Glauber dynamics of a lattice gas on the breathing pyrochlore lattice

Every site of the breathing pyrochlore lattice (each site has 3 up-tetrahedron bonds and 3 down-tetrahedron bonds) has a particle (●) or none (○). A configuration's weight has a factor 1/2 per up-tetrahedron bond with both ends occupied, 1/3 per down-tetrahedron bond with both ends occupied and 3 per particle. At rate 1 each site is redrawn given the rest. Bound the generator's least nonzero decay rate Δ, for all large periodic systems whose sides are multiples of 6 cells.

All bounds and ranges are rounded outwards (lower limits down, upper ones up). The percentage width comes from the printed bounds.

Dobrushin's bound. A one-site difference between two coupled copies heals at rate 1. It spreads to a neighbour no faster than its influence, the total variation by which it changes that neighbour's law. So Δ ≥ 1 − Σ influence. Throughout, outside neighbours are treated as independent, even if shared or adjacent, which only adds cases. A site's law, as one neighbour (the partner) changes, with one row for each value of its odds:
other neighbours | odds ●:○ without the partner | P(●) if the partner is ●, ○ | influence
up-tetrahedron bond (largest only):
up-tetrahedron ●●, down-tetrahedron ●○○ | 1:4 | 1/9, 1/5 | 4/45
up-tetrahedron ●●, down-tetrahedron ○○○ | 3:4 | 3/11, 3/7 | 12/77
up-tetrahedron ●○, down-tetrahedron ●●○ | 1:6 | 1/13, 1/7 | 6/91
up-tetrahedron ●○, down-tetrahedron ●○○ | 1:2 | 1/5, 1/3 | 2/15
up-tetrahedron ●○, down-tetrahedron ○○○ | 3:2 | 3/7, 3/5 | 6/35
up-tetrahedron ○○, down-tetrahedron ●●○ | 1:3 | 1/7, 1/4 | 3/28
up-tetrahedron ○○, down-tetrahedron ●○○ | 1:1 | 1/3, 1/2 | 1/6
up-tetrahedron ○○, down-tetrahedron ○○○ | 3:1 | 3/5, 3/4 | 3/20
down-tetrahedron bond (largest only):
up-tetrahedron ●●●, down-tetrahedron ○○ | 3:8 | 1/9, 3/11 | 16/99
up-tetrahedron ●●○, down-tetrahedron ●○ | 1:4 | 1/13, 1/5 | 8/65
up-tetrahedron ●●○, down-tetrahedron ○○ | 3:4 | 1/5, 3/7 | 8/35
up-tetrahedron ●○○, down-tetrahedron ●○ | 1:2 | 1/7, 1/3 | 4/21
up-tetrahedron ●○○, down-tetrahedron ○○ | 3:2 | 1/3, 3/5 | 4/15
up-tetrahedron ○○○, down-tetrahedron ●● | 1:3 | 1/10, 1/4 | 3/20
up-tetrahedron ○○○, down-tetrahedron ●○ | 1:1 | 1/4, 1/2 | 1/4
up-tetrahedron ○○○, down-tetrahedron ○○ | 3:1 | 1/2, 3/4 | 1/4
Here 1 − (3·6/35 + 3·4/15) is −11/35, so it fails.

Pairs. Minus the generator is a sum H of projectors hₓ = 1 − (conditional average over site x), which commute unless adjacent, so H² ≥ H + Σ{h,h′} over bonds. Also {h,h′} ≥ −c(h + h′), with c the two sites' maximal correlation given the rest. The largest distinct values:
bond | their odds without each other | joint weights | c²
up-tetrahedron | 3:2, 3:2 | [[9,12], [12,8]] | 72²/(21·20·21·20) = 36/1225
down-tetrahedron | 3:2, 3:2 | [[3,6], [6,4]] | 24²/(9·10·9·10) = 16/225
So the largest c on each bond equals the largest influence, and this gains nothing on Dobrushin.

Clusters. A semidefinite program shares the products in H² among the bonds and the connected sets of k sites, so that each set's Σb{h,h′} + Σah is ≥ 0 for every boundary. Then Δ ≥ 1 − Σa, summed over the sets that contain a site.
k | shapes | boundary cases | Δ ≥ (each a constant) | Δ ≥ (each a depends on the neighbours) | unknowns in the latter | seconds
2 | 2 | 156 | fails (≈ −0.31) | fails (≈ −0.074) | 48 | 0.09
3 | 3 | 1692 | 0.347 | 0.410 | 185 | 4
Without the positive products of non-neighbours, k = 3 gives 0.410.

Upper bound. Δ ≤ ⟨H²⟩/⟨H⟩ for any test function. Take Σεₓuₓ, with u = 1, 0 on ●, ○ and ε having phases in multiples of π/3 whose differences have mean cosine −1/3 on up-tetrahedron bonds and −1/3 on down-tetrahedron bonds (averaging over the pattern's symmetric images gives every such bond that mean). With dₓ = hₓuₓ, the ratio is 1 + 2Σ_bonds Re(ε*ε′)⟨dd′⟩/Σ_sites |ε|²⟨d²⟩. Each average lies between its extremes over all boundary conditions of a surrounding patch:
patch | ⟨d²⟩ | ⟨dd′⟩ up-tetrahedron | ⟨dd′⟩ down-tetrahedron | Δ ≤
10 sites (0.03 s) | 0.148 to 0.22 | 0.0158 to 0.0339 | 0.0251 to 0.0552 | 0.815
14 sites (0.06 s) | 0.153 to 0.219 | 0.0169 to 0.0335 | 0.0258 to 0.0546 | 0.806
20 sites (0.7 s) | 0.159 to 0.215 | 0.0181 to 0.0322 | 0.0274 to 0.0534 | 0.789
Per cell, the last is 1 + (−4·0.0181 − 4·0.0274)/(4·0.215). So 0.410 ≤ Δ ≤ 0.789, a width of 48% of the upper bound.